Zero-point energy of ²⁰⁸Pb³⁵Cl from local energies

The ²Π state of ²⁰⁸Pb³⁵Cl, not rotating and with electron spin ignored, is modelled in cm⁻¹ on the whole line by

H = −0.9517 d²/dx² + V, V = 26570y² − 700y³ + 1800y⁴, y = 1 − e⁻ˣ < 1.

Here x = 1.3(r − 2.469) for a bond length r in Å, and the reduced mass 29.936 u gives the kinetic coefficient K = 0.9517. V was fitted to CCSD(T)/def2-TZVPP energies from 2.27 to 2.81 Å (rms error 0.7 cm⁻¹ about its unrounded minimum) and made to keep a single well outside that range; the rounded numbers define H.

Enclose the lowest eigenvalue E₀, and test the spectroscopic formulas for ²⁰⁸Pb³⁵Cl against it. All claims are about this model, not about experiment.

Bounds, including any figure marked "at least", are rounded outwards (lower ones down, upper ones up). Slacks and percentages come from the printed numbers.

Expanding, V = 26570(x² − 1.026x³ + 0.6906x⁴ + …). Perturbation theory then gives levels Y₀₀ + ωₑ(v + ½) − ωₑxₑ(v + ½)², with ωₑ = 2√(0.9517·26570) = 318.035652, ωₑxₑ = 0.893838 and Dunham's constant Y₀₀ = 0.027167.

A Morse curve D(y − η)² has levels (2v + 1)√(KD)(1 − η) − K(v + ½)². With D = 26510.5 and η = 3.2×10⁻⁵, V minus that curve is about −2.715×10⁻⁵ + 1.697y + 59.5y² − 700y³ + 1800y⁴, which is at least −0.011 (lowest at y = −0.012). So

E₀ ≥ √(0.9517·26510.5)·0.999968 − 0.9517/4 − 0.011 ≥ 158.58.

For A = d/dx + W(y), H = K A†A + U with U = V − KW² + K(1 − y)dW/dy, so E₀ ≥ min U. A linear W repeats the Morse comparison. A term wy² in W would cancel the −700y³ at w ≈ −2.20, and keeps U bounded below for |w| < √(1800/0.9517) = 43.5. Take

W = −0.51316 + 167.13y − 2.2y²,
U ≈ 158.807 − 0.001083y − 11.26y² − 0.1465y³ + 1795y⁴.

U has minima 158.7894 at y = −0.056 and 158.7893 at y = 0.056, so E₀ ≥ 158.789. That removes 87% of the Morse bound's slack. It is still 0.032 under the best upper bound below, 158.8213915. In an uncertified grid solution the discarded K⟨A†A⟩ accounts for 1.7×10⁻⁵ cm⁻¹, and the rest is the mean of U above the bound.

From above, take φ = exp(−166.68x − 167.2e⁻ˣ). Integrating by parts, 334.4⟨yⁿ⁺¹⟩ = (1.04 − n)⟨yⁿ⟩ + n⟨yⁿ⁻¹⟩, so ⟨y⟩ = 0.003110, ⟨y²⟩ = 0.00299080264, ⟨y³⟩ = 1.0015×10⁻⁵ and ⟨y⁴⟩ = 2.67727×10⁻⁵. The kinetic energy is 0.9517·166.68/2, and

E₀ ≤ ⟨H⟩ ≈ 79.3146780 + 79.4656261 − 0.0070103 + 0.0481908, at most 158.821485.

The local energy Hφ/φ ≈ 158.867 + 6.365y − 35.57y² − 700y³ + 1800y⁴ has variance σ² = 0.094768. Also V ≥ 26500y², which puts E₁ above 474.2. Temple's inequality, E₀ ≥ ⟨H⟩ − σ²/(E₁ − ⟨H⟩), then lowers ⟨H⟩ by 0.094768/(474.2 − 158.821485) ≈ 0.0003005, to E₀ ≥ 158.821184.

Now multiply φ by a polynomial F(y). Any positive ψ gives Barta's bound E₀ ≥ min Hψ/ψ, which is the factorization with W = −ψ′/ψ; a linear program chooses F for it. Temple's bound uses the F of lowest energy (Ritz's). Each slack is the distance below 158.8213915, relative to the anharmonic shift |E₀ − ωₑ/2| = 0.196.

degree ≤ | Barta | slack | Temple | slack | Ritz (upper) | time
0 | 153.18 | 2880% | 158.821184 | 0.11% | 158.821485 | 200 ms
2 | 158.51 | 159% | 158.82118 | 0.11% | 158.821485 | 400 ms
4 | 158.794 | 14% | 158.8213913 | 0.00010% | 158.8213915 | 500 ms
6 | 158.82122 | 0.088% | 158.8213914 | 5.1×10⁻⁵% | 158.8213915 | 700 ms
8 | 158.8213832 | 0.0042% | 158.8213914 | 5.1×10⁻⁵% | 158.8213915 | 1.1 s

Barta's certificate for degree ≤ 4 is F = 1 − 0.00682y + 0.032y² + 0.758y³ + 0.32y⁴. Its local energy dips to 158.7949 at y = −0.053 and 158.7949 at y = 0.052, while φ has an rms width of 0.055 in y. Sturm's theorem shows that neither F nor (H − 158.794)(Fφ)/φ has a root with y ≤ 1.

Barta's bound passes Temple's for φ alone at degree 6. For ²⁰⁸Pb³⁵Cl the best enclosure is 158.8213914 ≤ E₀ ≤ 158.8213915 cm⁻¹. Hence ωₑ/2 = 159.018 is too high by at least 0.19, ωₑ/2 − ωₑxₑ/4 = 158.7944 is too low by at least 0.026 and ωₑ/2 − ωₑxₑ/4 + Y₀₀ = 158.821534 is too high by at least 0.00014.

Gaps and ratios use the printed bounds unless stated. Intermediate decimals and uncertified values are each rounded from full precision. The final lower bound is the table's at degree 6, and the worked certificates are lower rungs.